Temple's bound with a proved gap for a 10-site piece of the triangular lattice in the Hubbard model

The sites, with one orbital each, lie on a triangular grid:

 1   2   3   4
   5       6
 7   8   9
      10

The 14 nearest-neighbour bonds are 1–2–3–4, 7–8–9–10, 1–5, 2–5, 3–6, 4–6, 5–7, 5–8, 6–9 and 8–10. The Hamiltonian is H = −t Σ hᵢⱼ + U Σ nᵢ↑nᵢ↓, where hᵢⱼ = Σσ (c†ᵢσ cⱼσ + h.c.) hops along a bond. Here t = 1 and U = 2, so energies are in units of t.

With six electrons and total spin 0, this finite lattice model has 4,950 multiplets, with energies E₀ ≤ E₁ ≤ …. We bound E₀ from both sides, using only products of the Hamiltonian with vectors.

Bounds are rounded outwards: lower ones (including Temple's ρ) down, and upper ones (the mean energies) up. Differences and percentages come from the printed numbers.

Temple's inequality says that a state with mean energy m and variance σ² gives E₀ ≥ m − σ²/(ρ − m), provided that m < ρ ≤ E₁. It follows from ⟨(H − E₀)(H − ρ)⟩ ≥ 0. A Ritz value for E₁ is an upper bound, so it can't serve as ρ. But the repulsion is positive, so no level Eⱼ falls as U grows, and at U = 0 all are known. The one-electron levels are −2.9699, −2.0863, −1.8794, −0.4770, 0.3473, 0.6658, 1.2829, 1.5321, 1.5844 and 2. Listing their occupations from the lowest up, the free singlets begin:

level | occupations | energy
E₀ | 222 | −13.8712
E₁ | 2211 | −12.4688
E₂ | 2121 | −12.2619
E₃ | 22101 | −11.6445
E₄ | 21201 | −11.4376
E₅ | 1221 | −11.3783

The free E₁ gives ρ = −12.469, but at U = 2 the best trial state has m = −12.3135818, which is above it. So start from E₃ ≥ −11.645 and raise U in steps, with the start and the steps planned from the numerical low spectrum up to the final U. Eⱼ ≥ x means that at most j levels lie below x, so finding i of them in a window under x leaves at most j − i below the window, there and at all larger U. Residuals verify each value to 10⁻⁴ (0.06 s in all, without the planning).

U | known | eigenvalues found below that | conclusion
0.7 | E₃ ≥ −11.645 | −11.6674 | E₂ ≥ −11.668
0.9 | E₂ ≥ −11.668 | −11.6845 | E₁ ≥ −11.685

So ρ = −11.685 is valid at U = 2, whereas such a chain from E₂ is estimated to end near −12.28. The trial states are Lanczos vectors grown from the free ground singlet, which has Σ⟨nᵢ↑nᵢ↓⟩ = 2×0.0599 + 2×0.1055 + 2×0.1203 + 0.0706 + 2×0.1371 + 0.0259 = 0.9421, and so m ≈ −13.8712 + 2×0.9421. The tridiagonal matrix begins with −11.99, −4.59, −1.10, −1.07, 2.79 on its diagonal and 1.52, 2.37, 5.11, 4.97 beside it. Lehmann's bound is Temple's for the vector of the same Krylov space that makes it highest. Widths are shares of the 0.327 that m gains in all.

Lanczos steps | m ≥ E₀ | σ² | ρ − m | Temple | width | Lehmann | width
0 | −11.987 | 2.30 | 0.302 | −19.7 | 2359% | −19.7 | 2359%
1 | −12.286 | 0.210 | 0.601 | −12.64 | 108% | −12.61 | 99%
2 | −12.3059 | 0.04912 | 0.6209 | −12.386 | 24% | −12.369 | 19%
3 | −12.311 | 0.0157 | 0.626 | −12.337 | 8.0% | −12.329 | 5.5%
4 | −12.31279 | 0.00555 | 0.62779 | −12.3217 | 2.7% | −12.3186 | 1.8%
6 | −12.31351 | 0.000488 | 0.62851 | −12.31429 | 0.24% | −12.31403 | 0.16%
8 | −12.3135748 | 0.000052 | 0.6285748 | −12.313658 | 0.025% | −12.313630 | 0.017%
10 | −12.3135818 | 0.0000077 | 0.6285818 | −12.313595 | 0.0040% | −12.313589 | 0.0022%

Taking E₀ ≈ −12.3135818, after one step the upper bound is off by 0.028 and Temple's by 0.33. The inequality allows the admixed states to sit at ρ, 0.629 above E₀, while their typical excitation energy σ²/(m − E₀) is 0.210/0.028 ≈ 7.5. The numerical E₁ ≈ −10.933 in place of ρ would narrow Temple's last bracket by a factor of 2.20. Temple's last bound is −12.313595, and Lehmann's best gives −12.313589 ≤ E₀ ≤ −12.3135818. This singlet is nondegenerate, with the next at least 0.6285818 higher.